Which types of cubic operator raise the lower bound

Example 1: HC≡C···H···AlH₂ with H1 1.09 Å from C2 and 2.25 Å from Al (doublet), in the valence orbitals of 6-31G

The reacting complex HC≡C···H···AlH₂, with H1 1.09 Å from C2 and 2.25 Å from Al, in a straight line. Its nuclei are fixed at these points, in Å:
H1 0 0 0.404
C2 0 0 1.494
C3 0 0 2.688
H4 0 0 3.738
Al 0 0 −1.846
H6 0 −1.345 −2.622
H7 0 1.345 −2.622
We keep 15 electrons in 16 localized ROHF/6-31G valence orbitals of the doublet, freeze 14 core electrons and leave out everything beyond the span of the intrinsic atomic orbitals (built on a minimal ANO-RCC basis). Filled in Hartree–Fock: 1 = σ(H1–C2), 2 = σ(C2–C3), 3 = πx(C2–C3), 4 = πy(C2–C3), 5 = σ(C3–H4), 6 = σ(Al–H6), 7 = σ(Al–H7). Half filled: 8 = sp(Al). Empty: 9 = σ*(H1–C2), 10 = σ*(C2–C3), 11 = πx*(C2–C3), 12 = πy*(C2–C3), 13 = σ*(C3–H4), 14 = px(Al), 15 = σ*(Al–H6), 16 = σ*(Al–H7).

H is the Hamiltonian in these orbitals, defined by its integrals rounded to doubles, and E₀ is its lowest doublet energy, in this finite basis and not the continuum. Energies are in millihartree, measured from the Hartree–Fock energy, rounded to −319.76038 hartree. Hartree–Fock means the solution that our iterations reach, which need not be the lowest. Bounds are proved, rounding errors included, and other numbers are only computed. The bounds are rounded outwards, and the windows between them come from the printed numbers, as do percentages. A solve can stop short of its optimum, usually by under 0.1 millihartree, so two solves of the same program can differ slightly.

A lower bound L comes from a semidefinite program that writes H − L as a sum of squares, plus terms that vanish at this electron number and spin. The P, Q and G conditions supply the squares O†O in which O is a sum of terms a_p a_q (P), of terms a†_p a†_q (Q), or of terms a†_p a_q and a constant (G). The T2′ condition supplies (C + u)†(C + u) + (C + v)(C + v)†, whose three-body parts cancel. Here C is a sum of cubic terms a†_p a_q a_r, and u and v are sums of single annihilators. We take the state with S_z = S, and use the terms of T2′ that change S_z by ½. The dual program minimizes the energy over one- and two-electron density matrices that give the vanishing terms a zero mean and no allowed square a negative one. No real state need have these relaxed density matrices. A square's mean is a quadratic form in its coefficients, so each condition says that this form's matrix has no negative eigenvalue. To write it, we normal-order the terms with respect to Hartree–Fock, and count distinct products of spin-orbital operators as orthonormal.

An upper bound comes from a trial state, for which we try two or more choices of orbitals and starting point, suggested by a rough solve with T2′, and keep the most promising. Apart from the bound, we compute the state's second-order perturbation correction, from a random sample of its terms if there are too many to sum.

A selected-CI trial state of about 1 million determinants in localized orbitals gives E₀ ≤ −180.6, and second-order perturbation theory would lower its energy by less than 0.01. P, Q and G give E₀ ≥ −222.1, so the window between the bounds is 41.5 wide.

The whole T2′ matrix has rows for 16³ = 4096 index triples pqr. It gives E₀ ≥ −182.0, a window of 1.4. We now build it up by type, with u and v ranging over all orbitals. We sort the orbitals into classes: b = 1, 5–7 (filled bonds to H); B = 9, 13, 15, 16 (empty antibonds to H); f = 2–4 (other filled); h = 8 (half filled); e = 10–12, 14 (other empty). A pattern such as e†be stands for the terms a†_p a_q a_r with p in e, one of q and r in b and the other in e, and ∗ is any orbital. Each round tries adding each of several patterns, and keeps the one that gains most per new triple. We stop after 11 rounds, or sooner if we have 94% of the whole matrix's gain or fewer than three candidates.

Before trying a change, we find the lowest and the fifth-lowest eigenvalue of the enlarged T2′ matrix at the present relaxed density matrices, in thousandths. A negative eigenvalue is a violation, and any above −0.05 is shown as 0.

We consider the patterns with at most one ∗. A round's candidates are those that hold under 45% of all triples and would add something, counting as one any that would add the same triples. If that makes 20 or more, we cut them down to those that would add at least 10% to our triples, or at least 2% of all triples. If there are more than twelve candidates, we make a quick estimate of the lowest eigenvalue with each, and try the seven with the lowest ratio of that to (new triples)^0.6, and four others at random.

Round 1. We try 11 of the 115 candidates.
pattern | new triples | lowest eigenvalue | fifth
b†ff | 36 | −7.2 | 0
f†bB | 96 | −4.6 | −2.7
f†bh | 24 | −2.0 | 0
f†be | 96 | −7.2 | −5.3
f†e∗ | 336 | −9.6 | −7.1
h†Bh | 8 | 0 | 0
h†fe | 24 | −0.6 | 0
h†f∗ | 87 | −1.0 | 0
e†be | 128 | −2.7 | 0
e†fe | 96 | −8.5 | −7.4
∗†ff | 144 | −9.1 | −2.0
Gains (here and below, from the unrounded bounds), largest first: f†e∗ 2.7, e†fe 1.3, ∗†ff 0.61, f†bB 0.12, b†ff 0.02, f†be 0.01, h†f∗ 0.01, f†bh 0.00, h†Bh 0.00, h†fe 0.00, e†be 0.00.
We add e†fe, which makes 96 triples and gives E₀ ≥ −220.9, a window of 40.3.

Round 2, with e†fe. We try 11 of the 104 candidates.
pattern | new triples | lowest eigenvalue | fifth
b†BB | 64 | −3.0 | 0
b†B∗ | 448 | −6.4 | −3.4
b†fh | 24 | −0.5 | −0.2
f†ff | 27 | −3.3 | −1.7
f†ee | 48 | −10.3 | −3.6
f†e∗ | 336 | −12.6 | −6.5
e†Bf | 96 | −3.8 | −2.5
e†Be | 128 | −4.0 | −1.0
∗†bB | 512 | −5.5 | −4.8
∗†bf | 384 | −3.0 | −2.1
∗†ee | 256 | −11.8 | −4.2
Gains, largest first: ∗†bB 3.4, f†e∗ 3.1, b†B∗ 2.0, ∗†ee 1.1, ∗†bf 0.88, f†ee 0.67, e†Bf 0.64, b†BB 0.57, f†ff 0.56, e†Be 0.11, b†fh 0.02.
We add f†ff, which makes 123 triples and gives E₀ ≥ −220.3, a window of 39.7.

Round 3, with e†fe and f†ff. We try 11 of the 103 candidates.
pattern | new triples | lowest eigenvalue | fifth
b†BB | 64 | −3.1 | −0.1
B†bh | 32 | −0.2 | 0
B†B∗ | 448 | −5.4 | −4.2
B†ee | 64 | −0.4 | −0.1
f†Be | 96 | −3.5 | −0.7
f†f∗ | 234 | −2.0 | −1.6
f†ee | 48 | −12.4 | −3.6
f†e∗ | 336 | −15.2 | −7.5
e†Bf | 96 | −4.4 | −2.8
∗†hh | 16 | −1.2 | −0.5
∗†ee | 256 | −13.8 | −4.6
Gains, largest first: f†e∗ 3.7, B†B∗ 2.2, ∗†ee 2.1, f†ee 1.2, f†Be 1.1, e†Bf 0.82, f†f∗ 0.74, b†BB 0.55, ∗†hh 0.03, B†bh 0.02, B†ee 0.02.
We add f†ee, which makes 171 triples and gives E₀ ≥ −219.1, a window of 38.5.

Round 4, with e†fe, f†ff and f†ee. We try 11 of the 98 candidates.
pattern | new triples | lowest eigenvalue | fifth
b†bf | 96 | −7.3 | −4.8
b†bh | 32 | −1.1 | −0.3
b†BB | 64 | −3.7 | −0.1
b†f∗ | 348 | −10.1 | −7.4
B†Bf | 96 | −9.3 | −4.9
B†f∗ | 348 | −11.6 | −5.5
e†Bf | 96 | −6.0 | −3.9
e†fh | 24 | −0.4 | −0.3
e†h∗ | 124 | −2.6 | −2.1
∗†Bf | 384 | −12.5 | −6.5
∗†he | 128 | −2.3 | −1.2
Gains, largest first: ∗†Bf 1.7, B†f∗ 1.5, b†f∗ 1.3, e†Bf 0.97, b†BB 0.63, b†bf 0.43, B†Bf 0.31, e†h∗ 0.18, ∗†he 0.16, e†fh 0.07, b†bh 0.04.
We add e†Bf, which makes 267 triples and gives E₀ ≥ −218.2, a window of 37.6.

Round 5, with e†fe, f†ff, f†ee and e†Bf. We try 11 of the 87 candidates.
pattern | new triples | lowest eigenvalue | fifth
b†bb | 64 | −5.2 | −2.9
b†bf | 96 | −5.9 | −4.6
b†BB | 64 | −4.6 | −0.4
b†ff | 36 | −1.4 | −0.4
b†f∗ | 348 | −8.9 | −7.6
B†bb | 64 | −3.7 | −1.2
B†Bf | 96 | −6.5 | −5.0
B†Bh | 32 | −1.3 | −0.7
e†b∗ | 448 | −5.7 | −3.9
e†ff | 36 | −0.7 | −0.3
∗†Bf | 288 | −8.7 | −6.9
Gains, largest first: b†bb 2.4, e†b∗ 2.4, b†f∗ 1.7, b†BB 0.88, ∗†Bf 0.79, b†bf 0.65, B†Bf 0.48, b†ff 0.24, B†bb 0.10, e†ff 0.05, B†Bh 0.03.
We add b†bb, which makes 331 triples and gives E₀ ≥ −215.8, a window of 35.2.

Round 6, with e†fe, f†ff, f†ee, e†Bf and b†bb. We try 11 of the 73 candidates.
pattern | new triples | lowest eigenvalue | fifth
b†bf | 96 | −6.5 | −4.6
b†BB | 64 | −5.1 | −3.2
b†B∗ | 448 | −12.8 | −7.8
b†ff | 36 | −1.2 | −0.4
b†f∗ | 348 | −9.5 | −7.5
b†h∗ | 124 | −5.7 | −4.2
b†ee | 64 | −6.1 | −2.0
B†Bf | 96 | −6.6 | −4.9
f†B∗ | 336 | −4.7 | −3.3
e†b∗ | 448 | −6.0 | −3.9
∗†Bf | 288 | −9.1 | −6.1
Gains, largest first: b†B∗ 4.0, e†b∗ 2.3, f†B∗ 2.0, b†f∗ 1.8, b†BB 1.4, b†ee 1.4, ∗†Bf 0.99, b†h∗ 0.90, b†bf 0.59, B†Bf 0.58, b†ff 0.31.
We add b†BB, which makes 395 triples and gives E₀ ≥ −214.3, a window of 33.7.

Round 7, with e†fe, f†ff, f†ee, e†Bf, b†bb and b†BB. We try 11 of the 69 candidates.
pattern | new triples | lowest eigenvalue | fifth
b†bf | 96 | −7.4 | −5.7
b†be | 128 | −3.4 | −1.9
b†Be | 128 | −1.7 | −1.2
b†B∗ | 384 | −9.3 | −5.3
b†h∗ | 124 | −9.5 | −7.5
b†ee | 64 | −8.1 | −1.9
B†Bf | 96 | −7.4 | −5.5
∗†bh | 128 | −7.9 | −5.1
∗†Bh | 128 | −10.2 | −5.8
∗†fe | 288 | −5.5 | −3.8
∗†ee | 208 | −10.7 | −2.7
Gains, largest first: b†B∗ 2.6, ∗†ee 2.6, b†h∗ 2.5, ∗†Bh 2.5, ∗†fe 2.0, ∗†bh 1.9, b†ee 1.3, b†bf 0.76, B†Bf 0.62, b†Be 0.49, b†be 0.13.
We add b†ee, which makes 459 triples and gives E₀ ≥ −213.0, a window of 32.4.

Round 8, with e†fe, f†ff, f†ee, e†Bf, b†bb, b†BB and b†ee. We try 11 of the 68 candidates.
pattern | new triples | lowest eigenvalue | fifth
b†bf | 96 | −8.0 | −5.7
b†fe | 96 | −4.5 | −1.6
b†h∗ | 124 | −12.2 | −6.5
B†bf | 96 | −0.2 | 0
B†Bf | 96 | −8.2 | −5.3
f†h∗ | 93 | −6.2 | −1.2
h†f∗ | 87 | −4.4 | −3.6
h†e∗ | 112 | −7.4 | −1.8
e†ee | 64 | −1.3 | −0.8
∗†bh | 128 | −10.8 | −5.4
∗†Bh | 128 | −8.9 | −6.0
Gains, largest first: b†h∗ 2.8, ∗†Bh 2.8, ∗†bh 2.3, h†e∗ 1.8, f†h∗ 1.2, b†bf 0.92, B†Bf 0.75, b†fe 0.72, h†f∗ 0.49, e†ee 0.14, B†bf 0.01.
We add b†h∗, which makes 583 triples and gives E₀ ≥ −210.2, a window of 29.6.

Round 9, with e†fe, f†ff, f†ee, e†Bf, b†bb, b†BB, b†ee and b†h∗. We try 11 of the 65 candidates.
pattern | new triples | lowest eigenvalue | fifth
b†bf | 96 | −11.5 | −6.3
b†f∗ | 324 | −12.5 | −7.4
B†Bf | 96 | −9.0 | −5.8
B†Be | 128 | −1.9 | −0.7
B†ee | 64 | −1.5 | −0.6
B†e∗ | 448 | −4.2 | −3.3
f†bf | 72 | −6.8 | −4.8
e†be | 128 | −8.2 | −3.9
∗†bB | 512 | −7.6 | −6.2
∗†bh | 96 | −5.7 | −3.1
∗†Bf | 288 | −11.0 | −6.5
Gains, largest first: ∗†bB 6.5, e†be 2.1, B†e∗ 2.0, f†bf 1.9, b†f∗ 1.8, ∗†bh 1.5, ∗†Bf 1.2, b†bf 1.0, B†Bf 0.83, B†ee 0.18, B†Be 0.11.
We add f†bf, which makes 655 triples and gives E₀ ≥ −208.4, a window of 27.8.

Round 10, with e†fe, f†ff, f†ee, e†Bf, b†bb, b†BB, b†ee, b†h∗ and f†bf. We try 11 of the 58 candidates.
pattern | new triples | lowest eigenvalue | fifth
b†b∗ | 352 | −5.5 | −4.0
b†e∗ | 352 | −3.9 | −2.9
B†bB | 128 | −6.0 | −3.9
B†Bf | 96 | −4.8 | −1.7
h†b∗ | 112 | −6.0 | −3.0
h†e∗ | 112 | −5.9 | −2.0
e†Be | 128 | −3.2 | −1.1
∗†bh | 96 | −5.4 | −2.4
∗†Bh | 96 | −5.0 | −2.4
∗†fh | 72 | −4.6 | −2.8
∗†he | 96 | −6.0 | −0.9
Gains, largest first: B†bB 3.0, b†e∗ 1.9, ∗†Bh 1.9, b†b∗ 1.7, h†b∗ 1.7, h†e∗ 1.7, ∗†bh 1.3, ∗†he 1.3, ∗†fh 0.94, B†Bf 0.73, e†Be 0.59.
We add B†bB, which makes 783 triples and gives E₀ ≥ −205.4, a window of 24.8.

Round 11, with e†fe, f†ff, f†ee, e†Bf, b†bb, b†BB, b†ee, b†h∗, f†bf and B†bB. We try 11 of the 54 candidates.
pattern | new triples | lowest eigenvalue | fifth
b†bf | 96 | −4.1 | −1.4
B†fe | 96 | −3.2 | −1.8
B†e∗ | 448 | −4.3 | −2.8
h†b∗ | 112 | −6.1 | −3.2
h†B∗ | 112 | −4.9 | −3.1
h†e∗ | 112 | −5.5 | −2.0
e†be | 128 | −6.0 | −3.4
∗†bb | 192 | −3.3 | −1.8
∗†bh | 96 | −5.3 | −2.9
∗†Bf | 288 | −4.4 | −2.1
∗†he | 96 | −4.5 | −1.0
Gains, largest first: B†e∗ 2.5, h†B∗ 2.4, h†b∗ 2.0, e†be 2.0, h†e∗ 1.8, ∗†bh 1.4, ∗†he 1.4, B†fe 1.3, ∗†bb 1.1, ∗†Bf 1.0, b†bf 0.74.
We add h†B∗, which makes 895 triples and gives E₀ ≥ −203.0, a window of 22.4.

So 22% of the triples gain 19.1 of the possible 40.1, or 48%.

Example 2: MgAs at 3.70 Å (quartet), in cc-pVDZ

The definitions and methods carry over from above, with every symbol now referring to this example.

MgAs, with its nuclei 3.70 Å apart along z. We keep 7 electrons in 26 localized ROHF/cc-pVDZ orbitals of the quartet, and freeze 38 core electrons. Filled in Hartree–Fock: 1 = s(Mg), 2 = s(As). Half filled: 3 = px(As), 4 = py(As), 5 = pz(As). Empty: 6 = px(Mg), 7 = py(Mg), 8 = pz(Mg). Outer (empty, and beyond the valence shells): 9–17 = s, px, py, pz, dxy, dyz, dz², dxz, dx²−y² on Mg; 18–26 = s, px, py, pz, dxy, dyz, dz², dxz, dx²−y² on As.

H is the Hamiltonian in these orbitals, defined by its integrals rounded to doubles, and E₀ is its lowest quartet energy, in this finite basis and not the continuum. Energies are in millihartree, measured from the Hartree–Fock energy, rounded to −2433.77124 hartree.

A selected-CI trial state of about 200,000 determinants in natural orbitals gives E₀ ≤ −107.26, and second-order perturbation theory would lower its energy by 0.01. P, Q and G give E₀ ≥ −120.53, so the window between the bounds is 13.27 wide.

The whole T2′ matrix has rows for 26³ = 17576 index triples pqr. It gives E₀ ≥ −107.60, a window of 0.34. We now build it up by type, with u and v ranging over all orbitals. We sort the orbitals into classes: f = 1, 2 (filled); h = 3–5 (half filled); e = 6–8 (empty valence); o = 9–26 (outer). A pattern such as o†fo stands for the terms a†_p a_q a_r with p in o, one of q and r in f and the other in o, and ∗ is any orbital. Each round tries adding each of several patterns, and keeps the one that gains most.

We consider the patterns with at most one ∗. If there are more than twelve candidates, we make a quick estimate of the lowest eigenvalue with each, and try the seven with the lowest estimates, and four others at random.

Round 1. We try 11 of the 64 candidates.
pattern | new triples | lowest eigenvalue | fifth
f†hh | 18 | −5.1 | 0
f†h∗ | 294 | −7.5 | −0.7
f†eo | 216 | 0 | 0
h†ho | 324 | −4.4 | 0
h†h∗ | 441 | −9.1 | −4.4
h†o∗ | 1836 | −11.2 | −0.2
e†hh | 27 | 0 | 0
∗†fh | 312 | −3.7 | 0
∗†hh | 234 | −7.1 | −2.3
∗†he | 468 | −0.3 | 0
∗†ho | 2808 | −8.7 | −1.0
Gains (here and below, from the unrounded bounds), largest first: ∗†ho 0.99, h†o∗ 0.96, h†h∗ 0.71, f†h∗ 0.25, ∗†hh 0.18, h†ho 0.17, ∗†fh 0.09, f†hh 0.07, f†eo 0.00, e†hh 0.00, ∗†he 0.00.
We add ∗†ho, which makes 2808 triples and gives E₀ ≥ −119.55, a window of 12.29.

Round 2, with ∗†ho. We try 11 of the 25 candidates.
pattern | new triples | lowest eigenvalue | fifth
f†e∗ | 294 | −5.9 | −1.2
f†oo | 648 | −5.9 | −0.3
f†o∗ | 1008 | −6.4 | −0.9
h†f∗ | 300 | −5.7 | −1.0
e†f∗ | 300 | −7.1 | −0.8
e†e∗ | 441 | −6.3 | −1.1
e†oo | 972 | −0.2 | −0.1
o†fo | 1296 | −4.1 | −0.4
o†f∗ | 1800 | −5.2 | −0.9
∗†fh | 312 | −6.6 | −2.7
∗†fe | 312 | −7.1 | −0.8
Gains, largest first: o†f∗ 2.6, ∗†fh 2.0, o†fo 1.7, f†o∗ 1.6, h†f∗ 1.3, f†oo 1.2, f†e∗ 1.0, e†e∗ 0.86, e†f∗ 0.78, ∗†fe 0.73, e†oo 0.04.
We add o†f∗, which makes 4608 triples and gives E₀ ≥ −116.94, a window of 9.68.

Round 3, with ∗†ho and o†f∗. We try 11 of the 15 candidates.
pattern | new triples | lowest eigenvalue | fifth
f†oo | 648 | −1.2 | −0.2
f†o∗ | 1008 | −1.7 | −0.5
h†e∗ | 441 | −2.5 | −0.4
h†o∗ | 1512 | −1.0 | −0.7
e†e∗ | 441 | −2.6 | −0.9
e†oo | 972 | −0.1 | 0
e†o∗ | 1512 | −0.9 | −0.5
o†e∗ | 2430 | −0.8 | −0.5
∗†fo | 576 | −0.8 | −0.6
∗†he | 468 | −3.4 | −1.5
∗†eo | 2808 | −1.1 | −0.6
Gains, largest first: h†o∗ 1.6, ∗†he 1.5, f†o∗ 1.1, e†e∗ 0.98, f†oo 0.74, ∗†fo 0.74, h†e∗ 0.70, ∗†eo 0.65, o†e∗ 0.53, e†o∗ 0.38, e†oo 0.06.
We add h†o∗, which makes 6120 triples and gives E₀ ≥ −115.37, a window of 8.11.

Round 4, with ∗†ho, o†f∗ and h†o∗.
pattern | new triples | lowest eigenvalue | fifth
f†oo | 648 | −1.9 | −0.3
f†o∗ | 1008 | −2.3 | −0.9
e†e∗ | 441 | −3.7 | −1.0
e†oo | 972 | −0.1 | −0.1
e†o∗ | 1512 | −0.8 | −0.6
o†h∗ | 486 | −0.9 | −0.6
o†eo | 1944 | −0.3 | −0.2
o†e∗ | 2430 | −1.0 | −0.7
o†oo | 5832 | −0.5 | −0.3
∗†fo | 360 | −0.6 | −0.5
∗†he | 468 | −4.5 | −1.6
∗†eo | 2484 | −0.9 | −0.6
Gains, largest first: f†o∗ 1.6, ∗†he 1.6, f†oo 1.0, e†e∗ 1.0, o†h∗ 0.70, ∗†eo 0.64, o†e∗ 0.61, o†oo 0.53, e†o∗ 0.49, ∗†fo 0.41, o†eo 0.20, e†oo 0.09.
We add f†o∗, which makes 7128 triples and gives E₀ ≥ −113.79, a window of 6.53.

Round 5, with ∗†ho, o†f∗, h†o∗ and f†o∗.
pattern | new triples | lowest eigenvalue | fifth
e†e∗ | 441 | −4.8 | −1.1
e†oo | 972 | −0.1 | −0.1
e†o∗ | 1512 | −0.8 | −0.4
o†h∗ | 486 | −1.2 | −0.6
o†eo | 1944 | −0.3 | −0.2
o†e∗ | 2430 | −1.2 | −0.9
o†oo | 5832 | −0.5 | −0.3
∗†he | 468 | −6.4 | −2.4
∗†eo | 2268 | −0.6 | −0.4
Gains, largest first: ∗†he 1.6, e†e∗ 1.1, o†oo 0.79, o†e∗ 0.73, o†h∗ 0.70, e†o∗ 0.63, ∗†eo 0.39, o†eo 0.25, e†oo 0.16.
We add ∗†he, which makes 7596 triples and gives E₀ ≥ −112.14, a window of 4.88.

Round 6, with ∗†ho, o†f∗, h†o∗, f†o∗ and ∗†he.
pattern | new triples | lowest eigenvalue | fifth
e†e∗ | 387 | −1.6 | −0.5
e†oo | 972 | −0.1 | −0.1
e†o∗ | 1512 | −0.6 | −0.3
o†eo | 1944 | −0.4 | −0.2
o†e∗ | 2106 | −0.4 | −0.2
o†oo | 5832 | −0.6 | −0.2
∗†eo | 2268 | −0.6 | −0.2
Gains, largest first: o†oo 0.78, e†o∗ 0.47, e†e∗ 0.44, ∗†eo 0.31, o†e∗ 0.28, o†eo 0.22, e†oo 0.15.
We add o†oo, which makes 13428 triples and gives E₀ ≥ −111.36, a window of 4.10.

Round 7, with ∗†ho, o†f∗, h†o∗, f†o∗, ∗†he and o†oo.
pattern | new triples | lowest eigenvalue | fifth
e†e∗ | 387 | −1.7 | −0.5
e†oo | 972 | −0.1 | 0
e†o∗ | 1512 | −0.4 | −0.2
o†eo | 1944 | −0.3 | −0.1
o†e∗ | 2106 | −0.4 | −0.2
∗†eo | 2268 | −0.5 | −0.2
Gains, largest first: o†e∗ 0.63, ∗†eo 0.60, e†o∗ 0.51, e†e∗ 0.50, o†eo 0.47, e†oo 0.12.
We add o†e∗, which makes 15534 triples and gives E₀ ≥ −110.73, a window of 3.47.

Round 8, with ∗†ho, o†f∗, h†o∗, f†o∗, ∗†he, o†oo and o†e∗.
pattern | new triples | lowest eigenvalue | fifth
e†e∗ | 387 | −1.3 | −0.4
e†oo | 972 | −0.1 | −0.1
e†o∗ | 1512 | −0.3 | −0.2
Gains, largest first: e†o∗ 0.54, e†e∗ 0.41, e†oo 0.17.
We add e†o∗, which makes 17046 triples and gives E₀ ≥ −110.19, a window of 2.93.

So 97% of the triples gain 10.34 of the possible 12.93, or 80%.